12 repelling beads joined by 11 springs into a tree

Classical beads a to l move in three dimensions. Each of the springs ab, bc, cd, de, dg, di, dj, dk, dl, ef, gh has the energy r²/2, and each of the 66 pairs of beads adds 1/r, r being their distance. Springs can cross. Enclose the lowest energy E₀.

Bounds are rounded outwards (lower ones down, upper ones up), the best c down, and energies in other dimensions up. Unless stated otherwise, gaps come from the printed bounds, and shares of the gap are rounded so that they add up.

For any w > 0, 1/r ≥ m(w) − wr²/2 with m = (3/2)w^(1/3), and equality at w = 1/r³. Giving each pair a weight w leaves Σ m(w) plus a quadratic form in the positions, with the matrix Ω = L − L(w), where L is the springs' graph Laplacian and L(w) that of the weights. So Ω ⪰ 0 proves E₀ ≥ Σ m(w).

Equal weights. The degrees are 1, 2, 2, 7, 2, 1, 2, 1, 1, 1, 1, 1, and det(λ − L) = λ(λ − 1)³(λ² − 3λ + 1)(λ⁶ − 16λ⁵ + 86λ⁴ − 203λ³ + 216λ² − 92λ + 12). Its lowest nonzero root, 0.2313, must cover the eigenvalue 12w of L(w), so w = 0.01927 (rounded down) and E₀ ≥ 26.54.

Paths. There are 11, 25, 19, 9, 2 pairs at graph distances D = 1, 2, 3, 4, 5. Try w = c/D³. By Cauchy–Schwarz a pair's r² is at most D times the sum of r² along a shortest path, so it loads each spring there by c/D², shared equally among such paths. The loads, divided by c, are
cd: 1 + 7/4 + 9/9 + 8/16 + 2/25 = 4.33
de dg: 1 + 7/4 + 8/9 + 3/16 + 1/25 = 3.8664
di dj dk dl: 1 + 6/4 + 3/9 + 1/16 = 2.8958
bc: 1 + 2/4 + 7/9 + 8/16 + 2/25 = 2.8578
ef gh: 1 + 1/4 + 6/9 + 2/16 + 1/25 = 2.0817
ab: 1 + 1/4 + 1/9 + 6/16 + 2/25 = 1.8161
Loads up to 1 keep Ω ⪰ 0, so c ≈ 0.2309. The unrounded c gives m ≈ 0.9203, 0.4601, 0.3068, 0.2301, 0.1841 and E₀ ≥ 29.89. Testing Ω directly allows c = 0.3481, for 34.27.

Free weights. E is convex in the Gram matrix of the beads, so its minimum in 11 dimensions is easy to find, and its unrounded distances give the best w, here rounded down.
pairs | D | r | w | m | r in 3D
ab | 1 | 1.180 | 0.608 | 1.2707 | 1.18
bc | 1 | 1.447 | 0.33 | 1.0366 | 1.46
cd | 1 | 1.892 | 0.147 | 0.7916 | 1.96
de dg | 1 | 1.771 | 0.18 | 0.8469 | 1.82
di dj dk dl | 1 | 1.437 | 0.336 | 1.0428 | 1.36–1.45
ef gh | 1 | 1.248 | 0.514 | 1.2016 | 1.25
ac | 2 | 2.627 | 0.0551 | 0.5708 | 2.64
bd | 2 | 3.339 | 0.0268 | 0.4489 | 3.41
ce cg | 2 | 3.027 | 0.036 | 0.4953 | 3.28
ci cj ck cl | 2 | 2.520 | 0.0624 | 0.5950 | 2.07–3.23
df dh | 2 | 3.018 | 0.0363 | 0.4967 | 3.07
eg | 2 | 2.810 | 0.045 | 0.5335 | 2.83
ei ej ek el gi gj gk gl | 2 | 2.410 | 0.0714 | 0.6223 | 2.02–3.17
ij ik il jk jl kl | 2 | 2.184 | 0.096 | 0.6868 | 1.80–2.66
ad | 3 | 4.519 | 0.0108 | 0.3316 | 4.59
be bg | 3 | 4.320 | 0.0124 | 0.3472 | 4.62
bi bj bk bl | 3 | 3.798 | 0.0182 | 0.3946 | 3.33–4.64
cf ch | 3 | 4.119 | 0.0143 | 0.3641 | 4.41
eh fg | 3 | 3.878 | 0.0171 | 0.3864 | 3.89
fi fj fk fl hi hj hk hl | 3 | 3.489 | 0.0235 | 0.4296 | 3.09–4.41
ae ag | 4 | 5.434 | 0.00623 | 0.2760 | 5.75
ai aj ak al | 4 | 4.909 | 0.00845 | 0.3055 | 4.45–5.81
bf bh | 4 | 5.282 | 0.00678 | 0.2839 | 5.65
fh | 4 | 4.797 | 0.00905 | 0.3126 | 4.79
af ah | 5 | 6.320 | 0.00396 | 0.2373 | 6.72
Ω has the diagonal 0.272, 0.924, 1.118, 5.039, 0.904, 0.305, 0.904, 0.305, 0.097, 0.097, 0.097, 0.097, and exact elimination finds only the positive pivots 0.272, 0.359, 0.135, 0.458, 0.489, 0.001, 0.1, 0.0006, 0.0009, 0.0008, 0.0006. So E₀ ≥ 37.05. Weights of 14 digits (0.01 s) give 37.07, and with the best of 150 descents in 3D,
37.07 ≤ E₀ ≤ 37.62.

Relative to the upper bound, the gap is 29% with equal weights, 21% with paths, 8.9% with the best c and 1.5% with free weights. The relaxed optimum spans 6 dimensions (numerically), with Σx² = 37.2, 15.5, 5.08, 2.38, 2.38, 2.38 along its principal axes. The trial has Σx² = 43.7, 17.5, 6.54. Of the gap, from unrounded values, 0.2% is the quadratic form Ω, and the tangents lose 99.8%, led by the rows of ei (34.2%), ij (18.6%) and ci (17.5%). The best energies found in 1D (54.58) and in 2D (38.76) obey the same bound.